Testing second-order perturbation theory for a linear rotor in an axial field

(a) A linear rotor has H = L² + V with V = −(1/2) cos θ + 3 cos²θ, in units of its rotational constant. E₀ is its lowest energy with L_z = 1. Let C be the energy through second order in P = V. First order is too high and the second-order term is negative, which suggests E₀ ≥ C. Prove or refute this.
(b) As in (a), with V = −(1/2) cos θ + 6 cos²θ.

Bounds are rounded outwards (lower ones down, upper ones up), energy variances are rounded up, and in the proof C is rounded towards E₀. Gaps and percentages come from the rounded numbers as printed.

(a) Writing ψ = f(θ) sin θ e^(iϕ) turns H into −∇² + V on f, where ∇²f = f″ + 3f′ cot θ, with weight sin³θ, and V gains the constant 2. With c = cos θ ∈ [−1, 1] and the constant 2 included, V = 3c² − c/2 + 2.

Without P = 3c² − c/2 the state is φ = 1, at energy 2. Averaging over the normalized measure, ⟨cⁿ⁺²⟩/⟨cⁿ⟩ = (n + 1)/(n + 5) and odd moments vanish, so ⟨c²⟩ = 1/5 and ⟨c⁴⟩ = 3/35. Then the first order is ⟨3c² − c/2⟩ = 3/5. The correction gφ solves −∇²g = −3c² + c/2 + 3/5, and matching powers gives g = c/8 − 3c²/10. The second order is
  ⟨g(P − 3/5)⟩ = ⟨−9c⁴/10 + 21c³/40 + 47c²/400 − 3c/40⟩ = −27/350 + 47/2000 = −751/14000
so C = 2 + 3/5 − 751/14000 = 35649/14000 < 2.54636.

Let E₁ be the next level in this sector. Without V, level n is n(n + 3). Since
  V − 95/48 = 3c² − c/2 + 1/48 = 3(c − 1/12)² ≥ 0
min–max gives E₁ ≥ 4 + 95/48 = 287/48 > 29/5. If E₁ ≥ ρ, then (H − E₀)(H − ρ) ≥ 0, so a state of mean energy η < ρ and variance σ² gives Temple's bounds η − σ²/(ρ − η) ≤ E₀ ≤ η.

For f = 1 + c/12 − c²/4, (H − 3)f = −3c⁴/4 + 3c³/8 + 17c²/24 − c/4 − 1/2. Averaging over the normalized measure, ⟨cⁿ⁺²⟩/⟨cⁿ⟩ = (n + 1)/(n + 5) and odd moments vanish, so ⟨c²⟩ = 1/5, ⟨c⁴⟩ = 3/35, ⟨c⁶⟩ = 1/21 and ⟨c⁸⟩ = 1/33. Then
  ‖f‖² = ⟨c⁴/16 − c³/24 − 71c²/144 + c/6 + 1⟩ = 3/560 − 71/720 + 1 = 457/504
  (f, (H − 3)f) = ⟨3c⁶/16 − 5c⁵/32 − 43c⁴/48 + 143c³/288 + 13c²/16 − 7c/24 − 1/2⟩ = 1/112 − 43/560 + 13/80 − 1/2 = −227/560
  ‖(H − 3)f‖² = ⟨9c⁸/16 − 9c⁷/16 − 59c⁶/64 + 29c⁵/32 + 613c⁴/576 − 35c³/48 − 31c²/48 + c/4 + 1/4⟩ = 3/176 − 59/1344 + 613/6720 − 31/240 + 1/4 = 1369/7392
so η = 3 + (−227/560)/(457/504) = 11667/4570 and σ² = (1369/7392)/(457/504) − (2043/4570)² < 0.0044. Thus E₀ ≥ 11667/4570 − 0.0044/(29/5 − 11667/4570) > 2.55159. That exceeds C, so the claim is true here.

So 2.55159 ≤ E₀ ≤ 2.55296, a gap of 0.053% of the height above the bottom of the well (2.57). Numerically (uncertified) E₀ ≈ 2.552622. On the same scale the lower bound misses it by 0.040%, and the upper by 0.013%. C ≈ 2.546357 lies below the numerical E₀ by 0.24% of that scale.

(b) With c = cos θ ∈ [−1, 1] and the constant 2 included, V = 6c² − c/2 + 2.

Without P = 6c² − c/2 the state is φ = 1, at energy 2. Averaging over the normalized measure, ⟨cⁿ⁺²⟩/⟨cⁿ⟩ = (n + 1)/(n + 5) and odd moments vanish, so ⟨c²⟩ = 1/5 and ⟨c⁴⟩ = 3/35. Then the first order is ⟨6c² − c/2⟩ = 6/5. The correction gφ solves −∇²g = −6c² + c/2 + 6/5, and matching powers gives g = c/8 − 3c²/5. The second order is
  ⟨g(P − 6/5)⟩ = ⟨−18c⁴/5 + 21c³/20 + 263c²/400 − 3c/20⟩ = −54/175 + 263/2000 = −2479/14000
so C = 2 + 6/5 − 2479/14000 = 42321/14000 < 3.0230.

Without V, level n is n(n + 3). Since
  V − 191/96 = 6c² − c/2 + 1/96 = 6(c − 1/24)² ≥ 0
min–max gives E₁ ≥ 4 + 191/96 = 575/96 > 29/5.

For f = 1 + c/12 − c²/2, (H − 3)f = −3c⁴ + 3c³/4 + 35c²/24 − c/4. Averaging over the normalized measure, ⟨cⁿ⁺²⟩/⟨cⁿ⟩ = (n + 1)/(n + 5) and odd moments vanish, so ⟨c²⟩ = 1/5, ⟨c⁴⟩ = 3/35, ⟨c⁶⟩ = 1/21 and ⟨c⁸⟩ = 1/33. Then
  ‖f‖² = ⟨c⁴/4 − c³/12 − 143c²/144 + c/6 + 1⟩ = 3/140 − 143/720 + 1 = 4147/5040
  (f, (H − 3)f) = ⟨3c⁶/2 − 5c⁵/8 − 11c⁴/3 + 287c³/288 + 23c²/16 − c/4⟩ = 1/14 − 11/35 + 23/80 = 5/112
  ‖(H − 3)f‖² = ⟨9c⁸ − 9c⁷/2 − 131c⁶/16 + 59c⁵/16 + 1009c⁴/576 − 35c³/48 + c²/16⟩ = 3/11 − 131/336 + 1009/6720 + 1/80 = 1121/24640
so η = 3 + (5/112)/(4147/5040) = 12666/4147 and σ² = (1121/24640)/(4147/5040) − (225/4147)² < 0.0524. Thus E₀ ≥ 12666/4147 − 0.0524/(29/5 − 12666/4147) > 3.0351. That exceeds C, so the claim is true here.

So 3.0351 ≤ E₀ ≤ 3.0543, a gap of 0.63% of the height above the bottom of the well (3.06). Numerically (uncertified) E₀ ≈ 3.05173. On the same scale the lower bound misses it by 0.54%, and the upper by 0.084%. C ≈ 3.02293 lies below the numerical E₀ by 0.94% of that scale.